Bazley against Temple for masses 1.2, 1 and 5 and charges −1, −1 and 4

In the 3D continuum (ħ = 1), three particles with masses 1.2, 1 and 5 and charges −1, −1 and 4 have
H = 5p₁²/12 + p₂²/2 + p₃²/10 + 1/r₁₂ − 4/r₁₃ − 4/r₂₃.
E is the bottom of the spectrum at zero total momentum.

Final and intermediate bounds are rounded outwards (lower ones down, upper ones up), with the masses around a fixed centre rounded up. Gaps come from the printed bounds.

1. Bazley's projection. Since p₃² = (p₁ + p₂)² = p₁²/10 − p₂²/9 + (10/9)(0.9p₁ + p₂)², the kinetic energy is at least that of masses 1.18 and 1.03 around a fixed centre. Without 1/r₁₂ the ground state is exp(−4.72r₁₃ − 4.12r₂₃), at −9.44 − 8.24 = −17.68, and the next level is 6.18 higher. That alone gives E ≥ −17.68. The bare ground state has ⟨r₁₂⟩ = 3/9.44 + 3/8.24 − (3·4.72² + 7·4.72·4.12 + 3·4.12²)/(2·8.84³) ≤ 0.4982, so by Cauchy–Schwarz 1/r₁₂ is at least 1/0.4982 times its projector. That lifts this one state and leaves the next level where it is.
E ≥ −17.68 + min(1/0.4982, 6.18) ≥ −15.673. It also shows that H's second level is at least −11.5.

2. Unscreened exponents. For ψ = exp(−3.87r₁₃ − 3.33r₂₃),
Hψ/ψ = −14.391405 − 0.001/r₁₃ − 0.004/r₂₃ + 1/r₁₂ − 2.57742·cos θ, with θ the angle at 3.
1/r₁₃ has mean and standard deviation 3.87, and 1/r₂₃ has 3.33; cos θ has mean 0 and variance 1/3. These are independent. Particle 2's cloud has the potential 1/r − (3.33 + 1/r)e^(−6.66r), and ⟨1/r₁₂²⟩ = ∫k dk/((1 + k²/59.9076)(1 + k²/44.3556))².
⟨1/r₁₂⟩ = 3.87·3.33·(3.87² + 3·3.87·3.33 + 3.33²)/7.2³ ≈ 2.23483
⟨1/r₁₂²⟩ = 2·12.8871²·26.0658/3.888² − 8·12.8871⁴·ln(3.87/3.33)/3.888³ ≈ 8.53345, so Var(1/r₁₂) ≈ 3.5390
⟨1/(r₁₂r₁₃)⟩ = 3.87²·3.33·10.53/7.2² ≈ 10.1305, so their covariance is about 1.4817
⟨1/(r₁₂r₂₃)⟩ = 3.33²·3.87·11.07/7.2² ≈ 9.16394, so their covariance is about 1.7220
⟨cos θ/r₁₂⟩ = 12.8871²/7.2³ ≈ 0.44495
H's mean is −14.391405 − 0.001·3.87 − 0.004·3.33 + 2.23483, between −12.174 and −12.173, so E ≤ −12.173. Its variance, about (0.001·3.87)² + (0.004·3.33)² + 2.57742²/3 + 3.5390 − 0.002·1.4817 − 0.008·1.7220 − 5.15484·0.44495, is at most 3.444.
Temple's inequality, mean − variance/(second level − mean), gives E ≥ −12.174 − 3.444/(12.173 − 11.5) ≥ −17.292.

3. Screened exponents. For ψ = exp(−3.6r₁₃ − 3r₂₃),
Hψ/ψ = −12.096 − 0.28/r₁₃ − 0.4/r₂₃ + 1/r₁₂ − 2.16·cos θ.
1/r₁₃ has mean and standard deviation 3.6, and 1/r₂₃ has 3.
⟨1/r₁₂⟩ = 3.6·3·(3.6² + 3·3.6·3 + 3²)/6.6³ ≈ 2.04207
⟨1/r₁₂²⟩ = 2·10.8²·21.96/3.96² − 8·10.8⁴·ln(3.6/3)/3.96³ ≈ 7.12868, so Var(1/r₁₂) ≈ 2.9586
⟨1/(r₁₂r₁₃)⟩ = 3.6²·3·9.6/6.6² ≈ 8.56860, so their covariance is about 1.2171
⟨1/(r₁₂r₂₃)⟩ = 3²·3.6·10.2/6.6² ≈ 7.58678, so their covariance is about 1.4606
⟨cos θ/r₁₂⟩ = 10.8²/6.6³ ≈ 0.40571
H's mean is −12.096 − 0.28·3.6 − 0.4·3 + 2.04207, between −12.262 and −12.261, so E ≤ −12.261. Its variance, about (0.28·3.6)² + (0.4·3)² + 2.16²/3 + 2.9586 − 0.56·1.2171 − 0.8·1.4606 − 4.32·0.40571, is at most 3.368.
Temple's inequality gives E ≥ −12.262 − 3.368/(12.261 − 11.5) ≥ −16.688.

4. Retuned exponents, aimed at Temple's bound. For ψ = exp(−3.74r₁₃ − 3.14r₂₃),
Hψ/ψ = −1971403/150000 − 203/(1500r₁₃) − 0.232/r₂₃ + 1/r₁₂ − 2.34872·cos θ.
1/r₁₃ has mean and standard deviation 3.74, and 1/r₂₃ has 3.14.
⟨1/r₁₂⟩ = 3.74·3.14·(3.74² + 3·3.74·3.14 + 3.14²)/6.88³ ≈ 2.130403
⟨1/r₁₂²⟩ = 2·11.7436²·23.8472/4.128² − 8·11.7436⁴·ln(3.74/3.14)/4.128³ ≈ 7.757692, so Var(1/r₁₂) ≈ 3.2191
⟨1/(r₁₂r₁₃)⟩ = 3.74²·3.14·10.02/6.88² ≈ 9.297447, so their covariance is about 1.3297
⟨1/(r₁₂r₂₃)⟩ = 3.14²·3.74·10.62/6.88² ≈ 8.273296, so their covariance is about 1.5838
⟨cos θ/r₁₂⟩ = 11.7436²/6.88³ ≈ 0.42348
H's mean is −1971403/150000 − (203/1500)·3.74 − 0.232·3.14 + 2.130403, between −12.247 and −12.246, so E ≤ −12.246. Its variance, about ((203/1500)·3.74)² + (0.232·3.14)² + 2.34872²/3 + 3.2191 − (203/750)·1.3297 − 0.464·1.5838 − 4.69744·0.42348, is at most 2.761.
Temple's inequality gives E ≥ −12.247 − 2.761/(12.246 − 11.5) ≥ −15.949.

Result: −15.673 ≤ E ≤ −12.261. Relative to the trial state's total binding, 12.261, the gaps are 44.2% (no repulsion), 27.8% (Bazley), 41.0% (Temple, unscreened exponents), 36.1% (Temple, screened exponents) and 30.1% (Temple, retuned exponents). A large basis gives −12.318 (uncertified), 3.355 above the lower bound and 0.057 below the upper. By Eckart's inequality, the ground state's weight in exp(−3.6r₁₃ − 3r₂₃) is at least (12.261 − 11.5)/(15.673 − 11.5) ≥ 0.18.

Second case. Three particles with masses 1.2, 1 and 5 and charges −3/4, −1 and 4 have
H = 5p₁²/12 + p₂²/2 + p₃²/10 + 3/(4r₁₂) − 3/r₁₃ − 4/r₂₃.

1. Bazley's projection. Since p₃² = (p₁ + p₂)² = −p₁²/8 + p₂²/9 + (8/9)((9/8)p₁ + p₂)², the kinetic energy is at least that of masses 1.24 and 0.979 around a fixed centre. Without 3/(4r₁₂) the ground state is exp(−3.72r₁₃ − 3.916r₂₃), at −5.58 − 7.832 = −13.412, and the next level is 4.185 higher. That alone gives E ≥ −13.412. The bare ground state has ⟨r₁₂⟩ = 3/7.44 + 3/7.832 − (3·3.72² + 7·3.72·3.916 + 3·3.916²)/(2·7.636³) ≤ 0.5735, so by Cauchy–Schwarz 3/(4r₁₂) is at least (3/4)/0.5735 times its projector.
E ≥ −13.412 + min((3/4)/0.5735, 4.185) ≥ −12.105. It also shows that H's second level is at least −9.227.

2. Unscreened exponents. For ψ = exp(−2.9r₁₃ − 3.33r₂₃),
Hψ/ψ = −103111/9375 − 1/(300r₁₃) − 0.004/r₂₃ + 3/(4r₁₂) − 1.9314·cos θ, with θ the angle at 3.
1/r₁₃ has mean and standard deviation 2.9, and 1/r₂₃ has 3.33; cos θ has mean 0 and variance 1/3. These are independent. Particle 2's cloud has the potential 1/r − (3.33 + 1/r)e^(−6.66r), and ⟨1/r₁₂²⟩ = ∫k dk/((1 + k²/33.64)(1 + k²/44.3556))².
⟨1/r₁₂⟩ = 2.9·3.33·(2.9² + 3·2.9·3.33 + 3.33²)/6.23³ ≈ 1.93575
⟨1/r₁₂²⟩ = 2·9.657²·19.4989/2.6789² − 8·9.657⁴·ln(3.33/2.9)/2.6789³ ≈ 6.40122, so Var(1/r₁₂) ≈ 2.6541
⟨1/(r₁₂r₁₃)⟩ = 2.9²·3.33·9.56/6.23² ≈ 6.89798, so their covariance is about 1.2843
⟨1/(r₁₂r₂₃)⟩ = 3.33²·2.9·9.13/6.23² ≈ 7.56452, so their covariance is about 1.1185
⟨cos θ/r₁₂⟩ = 9.657²/6.23³ ≈ 0.38567
H's mean is −103111/9375 − (1/300)·2.9 − 0.004·3.33 + (3/4)·1.93575, between −9.570 and −9.569, so E ≤ −9.569. Its variance, about ((1/300)·2.9)² + (0.004·3.33)² + 1.9314²/3 + (9/16)·2.6541 − 0.005·1.2843 − 0.006·1.1185 − 2.8971·0.38567, is at most 1.607.
Temple's inequality, mean − variance/(second level − mean), gives E ≥ −9.570 − 1.607/(9.569 − 9.227) ≥ −14.269.

3. Screened exponents. For ψ = exp(−2.6r₁₃ − 3.2r₂₃),
Hψ/ψ = −2891/300 − 47/(150r₁₃) − 0.16/r₂₃ + 3/(4r₁₂) − 1.664·cos θ.
1/r₁₃ has mean and standard deviation 2.6, and 1/r₂₃ has 3.2.
⟨1/r₁₂⟩ = 2.6·3.2·(2.6² + 3·2.6·3.2 + 3.2²)/5.8³ ≈ 1.7892657
⟨1/r₁₂²⟩ = 2·8.32²·17/3.48² − 8·8.32⁴·ln(3.2/2.6)/3.48³ ≈ 5.4755462, so Var(1/r₁₂) ≈ 2.2741
⟨1/(r₁₂r₁₃)⟩ = 2.6²·3.2·9/5.8² ≈ 5.7873960, so their covariance is about 1.1353
⟨1/(r₁₂r₂₃)⟩ = 3.2²·2.6·8.4/5.8² ≈ 6.6480856, so their covariance is about 0.92244
⟨cos θ/r₁₂⟩ = 8.32²/5.8³ ≈ 0.35478
H's mean is −2891/300 − (47/150)·2.6 − 0.16·3.2 + (3/4)·1.7892657, between −9.622 and −9.621, so E ≤ −9.621. Its variance, about ((47/150)·2.6)² + (0.16·3.2)² + 1.664²/3 + (9/16)·2.2741 − 0.47·1.1353 − 0.24·0.92244 − 2.496·0.35478, is at most 1.488.
Temple's inequality gives E ≥ −9.622 − 1.488/(9.621 − 9.227) ≥ −13.399.

4. Retuned exponents, aimed at Temple's bound. For ψ = exp(−2.72r₁₃ − 3.25r₂₃),
Hψ/ψ = −1524001/150000 − 71/(375r₁₃) − 0.1/r₂₃ + 3/(4r₁₂) − 1.768·cos θ.
1/r₁₃ has mean and standard deviation 2.72, and 1/r₂₃ has 3.25.
⟨1/r₁₂⟩ = 2.72·3.25·(2.72² + 3·2.72·3.25 + 3.25²)/5.97³ ≈ 1.8480037
⟨1/r₁₂²⟩ = 2·8.84²·17.9609/3.1641² − 8·8.84⁴·ln(3.25/2.72)/3.1641³ ≈ 5.8376589, so Var(1/r₁₂) ≈ 2.4225
⟨1/(r₁₂r₁₃)⟩ = 2.72²·3.25·9.22/5.97² ≈ 6.2201868, so their covariance is about 1.1936
⟨1/(r₁₂r₂₃)⟩ = 3.25²·2.72·8.69/5.97² ≈ 7.0049774, so their covariance is about 0.99897
⟨cos θ/r₁₂⟩ = 8.84²/5.97³ ≈ 0.36727
H's mean is −1524001/150000 − (71/375)·2.72 − 0.1·3.25 + (3/4)·1.8480037, between −9.614 and −9.613, so E ≤ −9.613. Its variance, about ((71/375)·2.72)² + (0.1·3.25)² + 1.768²/3 + (9/16)·2.4225 − 0.284·1.1936 − 0.15·0.99897 − 2.652·0.36727, is at most 1.313.
Temple's inequality gives E ≥ −9.614 − 1.313/(9.613 − 9.227) ≥ −13.016.

Result: −12.105 ≤ E ≤ −9.621. Relative to the trial state's total binding, 9.621, the gaps are 39.4% (no repulsion), 25.8% (Bazley), 48.3% (Temple, unscreened exponents), 39.3% (Temple, screened exponents) and 35.3% (Temple, retuned exponents). A large basis gives −9.661 (uncertified). By Eckart's inequality, the ground state's weight in exp(−2.6r₁₃ − 3.2r₂₃) is at least (9.621 − 9.227)/(12.105 − 9.227) ≥ 0.13.